Barta's rule for spinless fermions on a wheel with six spokes

The bonds ⟨ij⟩ are 1–2, 1–6, 1–7, 2–3, 2–7, 3–4, 3–7, 4–5, 4–7, 5–6, 5–7, 6–7. N fermions have H = Σ [V nᵢnⱼ − t(cᵢ†cⱼ + cⱼ†cᵢ)]. Does Barta's rule, that E₀ ≥ min Hψ/ψ for positive ψ, apply to the lowest level E₀ of the sector named? Enclose that level.
  (a) N = 5; t = −1; V = 4; odd under the site swap (1 2)(3 6)(4 5) and odd under the site swap (1 4)(2 5)(3 6)
  (b) N = 5; t = −1; V = 6; odd under the site swap (1 2)(3 6)(4 5) and odd under the site swap (1 4)(2 5)(3 6)
  (c) N = 5; t = −2 on 1–2, 1–6, 2–3, 3–4, 4–5, 5–6 and −1 elsewhere; V = −4 on 1–2, 1–6, 2–3, 3–4, 4–5, 5–6 and 2 elsewhere; odd under the site swap (1 2)(3 6)(4 5) and odd under the site swap (1 4)(2 5)(3 6)

Bounds are rounded outwards (lower ones down, upper ones up).

(a) Label each site by its occupation, and order the creation operators by site. A symmetry relabels them, and reordering gives a sign. The amplitudes (with their weights) are ψ₁ on 1111100 (2), ψ₂ on 1111010 (4), ψ₃ on 1111001 (4), ψ₄ on 1110101 (4). Configurations unrelated to these vanish in this sector. The weight w counts the configurations that share an amplitude, up to a sign. H is symmetric for the squared norm Σ wψ², and ⟨H⟩ = Σ wψ(Hψ)/Σ wψ². Now
  (Hψ)₁ = 16ψ₁ + 2ψ₂ + 2ψ₃ − 2ψ₄
  (Hψ)₂ = ψ₁ + 15ψ₂ + ψ₃ − ψ₄
  (Hψ)₃ = ψ₁ + ψ₂ + 28ψ₃ + ψ₄
  (Hψ)₄ = −ψ₁ − ψ₂ + ψ₃ + 24ψ₄
The rule needs every off-diagonal element of H to be negative or zero. Around ψ₂ → ψ₁ → ψ₃ → ψ₂ the elements are 1, 2, 1. An odd number are positive, and changing the signs of amplitudes keeps the elements' product. So they cannot all be made negative, and the rule does not apply.

For an upper bound, ψ = (1, −1, 0, 0) has Hψ = (14, −14, 0, 0) and ⟨H⟩ = (28 + 56)/(2 + 4) = 14. Yet (2, 1, 3, 1) goes to (38, 19, 88, 24), from which the rule would give the false E₀ ≥ 19.

Making every off-diagonal element negative can only lower E₀, as replacing ψ by |ψ| shows, and then the rule holds. That matrix maps (10, 9, 2, 2) to (134, 121, 35, 27), so E₀ ≥ 67/5 = 13.4. Completing squares keeps the signs:
  ⟨ψ|H − 14|ψ⟩ = 4(ψ₁ + ψ₂ + ψ₃ − ψ₄)² + (4/9)(2ψ₃ + 9ψ₄)² + (452/9)ψ₃² ≥ 0,
so E₀ ≥ 14. The bounds meet, so E₀ = 14.

(b) Now
  (Hψ)₁ = 24ψ₁ + 2ψ₂ + 2ψ₃ − 2ψ₄
  (Hψ)₂ = ψ₁ + 23ψ₂ + ψ₃ − ψ₄
  (Hψ)₃ = ψ₁ + ψ₂ + 42ψ₃ + ψ₄
  (Hψ)₄ = −ψ₁ − ψ₂ + ψ₃ + 36ψ₄
Around ψ₂ → ψ₁ → ψ₃ → ψ₂ the elements are 1, 2, 1, so again the rule does not apply.

For an upper bound, ψ = (1, −1, 0, 0) has Hψ = (22, −22, 0, 0) and ⟨H⟩ = (44 + 88)/(2 + 4) = 22. Yet (2, 1, 3, 1) goes to (54, 27, 130, 36), from which the rule would give the false E₀ ≥ 27.

With its off-diagonal elements made negative, H maps (7, 6, 1, 1) to (152, 129, 28, 22), so E₀ ≥ 43/2 = 21.5. Better,
  ⟨ψ|H − 22|ψ⟩ = 4(ψ₁ + ψ₂ + ψ₃ − ψ₄)² + (4/13)(2ψ₃ + 13ψ₄)² + (972/13)ψ₃² ≥ 0,
so E₀ ≥ 22. The bounds meet, so E₀ = 22.

(c) Now
  (Hψ)₁ = −16ψ₁ + 4ψ₂ + 2ψ₃ − 2ψ₄
  (Hψ)₂ = 2ψ₁ − 18ψ₂ + ψ₃ − ψ₄
  (Hψ)₃ = ψ₁ + ψ₂ − 4ψ₃ + 2ψ₄
  (Hψ)₄ = −ψ₁ − ψ₂ + 2ψ₃
Around ψ₂ → ψ₁ → ψ₃ → ψ₂ the elements are 2, 2, 1, so again the rule does not apply.

For an upper bound, ψ = (1, −1, 0, 0) has Hψ = (−20, 20, 0, 0) and ⟨H⟩ = (−40 − 80)/(2 + 4) = −20. Yet (2, 1, 3, 1) goes to (−24, −12, −7, 3), from which the rule would give the false E₀ ≥ −12.

With its off-diagonal elements made negative, H maps (12, 11, 2, 2) to (−244, −226, −35, −27), so E₀ ≥ −226/11 ≥ −20.5455. Better,
  ⟨ψ|H + 20|ψ⟩ = 2(2ψ₁ + 2ψ₂ + ψ₃ − ψ₄)² + (2/31)(31ψ₃ + 5ψ₄)² + (2368/31)ψ₄² ≥ 0,
so E₀ ≥ −20. The bounds meet, so E₀ = −20.